Spin conditions in density-matrix bounds: H₂AlP, (6e, 6o)

The model geometry, chosen for the triplet, is planar C2v, with these bond lengths in Å: Al–P 2.34; each Al–H 1.59. Angle: H1–Al–H2 120°. H is the Coulomb Hamiltonian of 6 electrons in the 6 natural orbitals of a CASSCF/cc-pVDZ solution, averaged equally over ³A₂ and ¹A₁, with 12 inner orbitals (7 a₁, 2 b₁, 3 b₂) kept full. This finite model is defined by its integrals in double precision, and its lower bounds say nothing about the continuum.

Orbitals (C2v labels; main atomic weights; outer means beyond the valence shells):
1 (a₁): σ(Al–P); P 3s 60%, Al 3p 17%
2 (a₁): on P; P 3p 61%, P 3s 27%
3 (b₁): P 3pπ
4 (b₂): P 3p
5 (a₁): partly outer
6 (b₁): outer P d

The determinant Φ with occupations |221100⟩ and unpaired spins up lies at −583.7853 hartree. E is H's lowest triplet eigenvalue, in millihartree (mEh) from there, and −E will be called the correlation energy. How much does each way of imposing the spin tighten the lower bound, and can the bounds order the triplet and the singlet of this H?

Energy bounds are rounded outwards (lower ones down, upper ones up). The gaps and percentages that follow come from the printed numbers.

⟨H⟩ is linear in the one- and two-electron density matrices (the moments), so its minimum under conditions that every state obeys is a lower bound, here certified in interval arithmetic. The minimizing moments are called the optimum. With annihilators a, occupations n = a†a and their total N, ⟨B†B⟩ ≥ 0 for any linear combination B of monomials aa (D), a†a† (Q) or a†a (G). For aaa (T1) or a†aa (T2), the three-electron terms cancel in ⟨B†B + BB†⟩ ≥ 0. T2′ is ⟨B†B + CC†⟩ ≥ 0, where C is of type a†aa and B adds single annihilators to it.

Full CI (48 ³A₂ functions) gives a state Ψ with the leading weights |221100⟩ 0.972, |201120⟩ 0.0064, |121110⟩ 0.0052, |210111⟩ 0.0044, |112101⟩ 0.0037, |201102⟩ 0.0035 and occupations 1.987, 1.968, 1.001, 1.000, 0.026, 0.018. Ψ proves E ≤ −30.426 and is numerically exact, so a lower bound's gap to that is its own slack. The lowest singlet (¹A₁, led by |222000⟩ 0.891, |220200⟩ 0.079) is at most 9.155, the lowest quintet (⁵A₂, led by |211110⟩ 0.940, |121110⟩ 0.045) is at most 326.0 and the lowest septet (⁷B₂, led by |111111⟩ 1.00) is at most 862.1.

With only ⟨X(N − 6)⟩ = 0, for X = 1 or a†a, every spin is admitted. ⟨X(S_z − 1)⟩ = 0 admits every S ≥ 1. ⟨S²⟩ = 2 on spin-averaged moments admits mixtures, such as 2/3 singlet and 1/3 quintet (2/3×0 + 1/3×6 = 2). Those trial states give 2/3×9.155 + 1/3×326.0 ≈ 114.8, which is above E, so this mixture does no harm. One can also fix ⟨S²⟩ together with any S_z of the triplet. In the top component, S_z = 1, which is Ψ's and has 4 ↑ and 2 ↓ electrons, ⟨S₋S₊⟩ = 2 − 1×2 = 0, so ⟨XS₊⟩ = 0 as well.

Lower bounds on E, with gaps over the correlation energy:
imposed | moments | DQG | DQG+T1 | DQG+T1+T2′ | seconds | ⟨S²⟩ at DQG
no spin | 135 | −45.22 (49%) | −36.45 (20%) | −31.057 (2.1%) | 0.07/0.1/0.4 | 1.92
S², averaged | 135 | −44.43 (46%) | −35.10 (15%) | −30.980 (1.8%) | 0.06/0.1/0.4 | 2.00
S_z = 1 alone | 314 | −33.14 (8.9%) | −30.819 (1.3%) | −30.440 (0.046%) | 0.2/0.3/1.3 | 2.00
S², S_z = 0 | 314 | −42.32 (39%) | −33.99 (12%) | −30.780 (1.2%) | 0.1/0.2/1.3 | 2.00
S², S_z = 1, S₊ | 314 | −32.94 (8.3%) | −30.799 (1.2%) | −30.436 (0.033%) | 0.2/0.3/1.4 | 2.00

The top component closes 82% of the averaged DQG gap. In a true triplet, the projection theorem gives that component's n↑, n↓ = n/2 ± 1/2 ⟨s·S⟩ for an orbital with occupation n and spin s. At the DQG optima (uncertified):
orbital | n↑, n↓ in Ψ | top component | averaged n | averaged ⟨s·S⟩ | implied n↑, n↓
1 | 0.997, 0.991 | 0.995, 0.989 | 1.978 | −0.006 | 0.986, 0.992
2 | 0.983, 0.985 | 0.983, 0.980 | 1.951 | 0.013 | 0.982, 0.969
3 | 0.993, 0.007 | 0.992, 0.010 | 1.010 | 0.984 | 0.997, 0.013
4 | 0.999, 0.001 | 0.998, 0.002 | 0.999 | 1.004 | 1.002, −0.003
5 | 0.015, 0.011 | 0.016, 0.012 | 0.033 | −0.006 | 0.014, 0.020
6 | 0.014, 0.005 | 0.015, 0.006 | 0.029 | 0.011 | 0.020, 0.009
No triplet has n₄↑ = 1.002 or n₄↓ = −0.003.

Even in the top component, the DQG optimum violates T1, for example on orbitals 2 [on P], 3 [P 3pπ], 5 [partly outer] and 6 [outer P d]. Take B₁ = a₃↑a₂↓a₂↑ and B₂ = a₆↑a₅↓a₂↑ (braces are anticommutators).
rounded mean of | Ψ | DQG
{B₁†, B₁} = n₂↑n₂↓n₃↑ + (1−n₂↑)(1−n₂↓)(1−n₃↑) = 1 − n₂↑ − n₂↓ − n₃↑ + n₂↑n₂↓ + n₂↑n₃↑ + n₂↓n₃↑ | 0.9774 | 0.9757
{B₂†, B₂} = n₂↑n₅↓n₆↑ + (1−n₂↑)(1−n₅↓)(1−n₆↑) | 0.0023 | 0.0008
{B₁†, B₂} = [n₂↑ + (1−n₂↑)]a†₂↓a†₃↑a₆↑a₅↓ = a†₂↓a†₃↑a₆↑a₅↓ | −0.0408 | −0.0441
In the last column the cross term's size exceeds the Cauchy–Schwarz limit √(0.9757×0.0008) = 0.0279. For B = B₁ + 15B₂, ⟨B†B + BB†⟩ = 0.9757 + 225×0.0008 − 30×0.0441 = −0.1673, against 0.2709 in Ψ. Alone, this 2×2 block gives E ≥ −32.90, closing 1.6% of the gap.

There too, the DQG optimum violates T2, for example on orbitals 1 [σ(Al–P)], 2 [on P], 3 [P 3pπ], 5 [partly outer] and 6 [outer P d]. Take B₁ = a†₂↑a₅↓a₃↓, B₂ = a†₆↑a₅↓a₁↓ and B₃ = a†₅↑a₃↓a₂↓, with {B₂†, B₃} = 0.
rounded mean of | Ψ | DQG
{B₁†, B₁} = (1−n₂↑)n₃↓n₅↓ + n₂↑(1−n₃↓)(1−n₅↓) = n₂↑ − n₂↑n₃↓ − n₂↑n₅↓ + n₃↓n₅↓ | 0.9751 | 0.9746
{B₂†, B₂} = n₁↓n₅↓(1−n₆↑) + (1−n₁↓)(1−n₅↓)n₆↑ | 0.0099 | 0.0105
{B₃†, B₃} = n₂↓n₃↓(1−n₅↑) + (1−n₂↓)(1−n₃↓)n₅↑ | 0.0096 | 0.0078
{B₁†, B₂} = −[n₅↓ + (1−n₅↓)]a†₃↓a†₆↑a₂↑a₁↓ = −a†₃↓a†₆↑a₂↑a₁↓ | 0.0494 | 0.0553
{B₁†, B₃} = [n₃↓ + (1−n₃↓)]a†₅↑a†₅↓a₂↓a₂↑ = a†₅↑a†₅↓a₂↓a₂↑ | −0.0786 | −0.0807
For B = B₁ − 4B₂ + 8B₃, the last column gives ⟨B†B + BB†⟩ = 0.9746 + 16×0.0105 + 64×0.0078 − 8×0.0553 − 16×0.0807 = −0.0918, against 0.0951 in Ψ. Alone, this 3×3 block gives E ≥ −32.91, closing 1.2% of the gap.

With averaged moments, the DQG optimum violates T1, for example on orbitals 2 [on P], 4 [P 3p] and 6 [outer P d]. Take B₁ = a₆↑a₄↑a₂↓ and B₂ = a₆↑a₄↓a₂↑.
rounded mean of | averaged Ψ | DQG
{B₁†, B₁} = n₂↓n₄↑n₆↑ + (1−n₂↓)(1−n₄↑)(1−n₆↑) = 1 − n₂↓ − n₄↑ − n₆↑ + n₂↓n₄↑ + n₂↓n₆↑ + n₄↑n₆↑ | 0.0083 | 0.0070
{B₂†, B₂} = n₂↑n₄↓n₆↑ + (1−n₂↑)(1−n₄↓)(1−n₆↑) | 0.0049 | 0.0017
{B₁†, B₂} = [n₆↑ + (1−n₆↑)]a†₂↓a†₄↑a₄↓a₂↑ = a†₂↓a†₄↑a₄↓a₂↑ | −0.0007 | 0.0075
In the last column the cross term's size exceeds the Cauchy–Schwarz limit √(0.0070×0.0017) = 0.0034. For B = B₁ − B₂, ⟨B†B + BB†⟩ = 0.0070 + 0.0017 − 2×0.0075 = −0.0063, against 0.0146 in the averaged Ψ.

The singlet is bounded with averaged moments and ⟨S²⟩ = 0. With the top component's bounds and the two trial energies, that encloses its height above the triplet.
conditions | singlet ≥ | at least | at most
DQG | 1.14 | 1.14 − (−30.426) = 31.566 | 9.155 − (−32.94) = 42.095
DQG+T1 | 4.49 | 4.49 − (−30.426) = 34.916 | 9.155 − (−30.799) = 39.954
DQG+T1+T2′ | 8.895 | 8.895 − (−30.426) = 39.321 | 9.155 − (−30.436) = 39.591
DQG proves that the triplet is the lower of the two in these orbitals, and the last rung pins the splitting to a width of 0.270, or 0.68% of the trial energies' difference.